Four spinless fermions on a ring with a sideways force

Four spinless fermions (ħ = m = 1) move in the continuum on a ring of circumference 16, with −8 ≤ x ≤ 8, in the potential v(x) = −2 cos(πx/8). They have the softened dipolar repulsion w(r) = 2/(r² + 1)^(3/2) along the chord r = (16/π)|sin(πΔx/16)|. E is the lowest level without flux. What does a flux Φ of half a quantum do?

Bounds, including those on w and one-particle levels, are rounded outwards (lower ones down, upper ones up). Gaps come from the printed numbers.

The lowest one-particle levels are:
Φ | orbital | free wavenumber | energy to first order in v | certified at least
0 | 1 | 0 | 0 + 0 | −1.728
0 | 2, 3 | ±(1/8)π | 0.077 + 0 ± 0 | −1.192, −0.678
0 | 4, 5 | ±(1/4)π | 0.308 + 0 ± 0 | −0.186, 0.281
0 | 6, 7 | ±(3/8)π | 0.694 + 0 ± 0 | 0.721, 1.128
½ | 1, 2 | ±(1/16)π | 0.019 + 0 ± 1.000 | −1.728, −1.192
½ | 3, 4 | ±(3/16)π | 0.173 + 0 ± 0 | −0.678, −0.186
½ | 5, 6 | ±(5/16)π | 0.482 + 0 ± 0 | 0.281, 0.720
Dropping w gives E ≥ −1.728 − 1.192 − 0.678 − 0.186 = −3.784, and w ≥ w(16/π) ≥ 0.014 for each of six pairs raises that to −3.700.

A preliminary trial state gives E ≤ −2.51. Bazley's inequality w ≥ P[P(w + c)⁻¹P]⁻¹P − c holds for any projection P and shift c > 0. If P keeps the orbital products with energy under the cutoff −2.51 + 6c, all others stay at or above −2.51, and a finite matrix gives the bound. Projected singly, the pairs in the orbitals (1,2,3,4), even or odd under exchange, would trade means for harmonic means:
pair | number | ⟨w⟩ | 1/⟨1/(w + 0.02)⟩ − 0.02
(1,2) odd | 1 | 0.598 − 0.317 ≈ 0.281 | 0.133
(1,3) odd | 1 | 0.446 − 0.176 ≈ 0.270 | 0.127
(1,4) odd | 1 | 0.360 − 0.113 ≈ 0.247 | 0.093
(2,3) odd | 1 | 0.500 − 0.269 ≈ 0.231 | 0.065
(2,4) odd | 1 | 0.397 − 0.160 ≈ 0.237 | 0.076
(3,4) odd | 1 | 0.440 − 0.240 ≈ 0.200 | 0.045
First order is about −3.784 + 0.281 + 0.270 + 0.247 + 0.231 + 0.237 + 0.200 ≈ −2.318. The cutoff −2.39 keeps five states and gives −2.922. The best trial state's main configurations in the first eight orbitals have these uncertified weights.
orbitals | energy | in that matrix's lowest state | in the best trial state
(1,2,3,4) | −1.728 − 1.192 − 0.678 − 0.186 = −3.784 | 0.9562 | 0.8335
(1,2,4,5) | −1.728 − 1.192 − 0.186 + 0.281 = −2.825 | 0.0261 | 0.0927
(1,2,3,6) | −1.728 − 1.192 − 0.678 + 0.721 = −2.877 | 0.0177 | 0.0652
(1,4,5,6) | −1.728 − 0.186 + 0.281 + 0.721 = −0.912 | left out | 0.0016
(1,3,5,7) | −1.728 − 0.678 + 0.281 + 1.128 = −0.997 | left out | 0.0008
(1,2,5,6) | −1.728 − 1.192 + 0.281 + 0.721 = −1.918 | left out | 0.0007
(3,4,5,6) | −0.678 − 0.186 + 0.281 + 0.721 = 0.138 | left out | 0.0006
all others | – | under 0.0005 | 0.0049

Rayleigh–Ritz gives upper bounds, and gaps are relative to w's effect, 1.26.
c | cutoff | states | lower | upper | gap | time
0.02 | −2.39 | 5 | −2.93 | −2.49 | 35% | 50 ms
0.15 | −1.61 | 13 | −2.70 | −2.49 | 17% | 50 ms
0.3 | −0.71 | 32 | −2.62 | −2.50 | 9.5% | 60 ms
0.7 | 1.69 | 171 | −2.547 | −2.516 | 2.5% | 0.12 s
1 | 3.49 | 412 | −2.533 | −2.520 | 1.0% | 0.25 s
1.5 | 6.49 | 1164 | −2.5259 | −2.5219 | 0.32% | 1.1 s
So −2.5259 ≤ E ≤ −2.5219. The trial state has ⟨Σw⟩ ≈ 1.08 and largest natural occupations 0.999, 0.998, 0.993, 0.991.

The same method encloses the other state.
state | bound without w | main orbitals and weight | lower | upper | minus E
lowest level at Φ = ½ | −3.784 | (1,2,3,4), 83% | −2.5259 | −2.5219 | [−0.0040, 0.0040]
These enclosures do not resolve the ground state's shift.

Other repulsions give:
w | ground state at Φ = 0 | at Φ = ½ | shift
0.2/(r² + 1)^(3/2) | [−3.63896, −3.63837] | [−3.63896, −3.63837] | [−0.00059, 0.00059]
0.5/(r² + 1)^(3/2) | [−3.4329, −3.4301] | [−3.4329, −3.4301] | [−0.0028, 0.0028]
1/(r² + 1)^(3/2) | [−3.1109, −3.1038] | [−3.1109, −3.1038] | [−0.0071, 0.0071]
3/(r² + 1)^(3/2) | [−2.028, −2.013] | [−2.028, −2.013] | [−0.015, 0.015]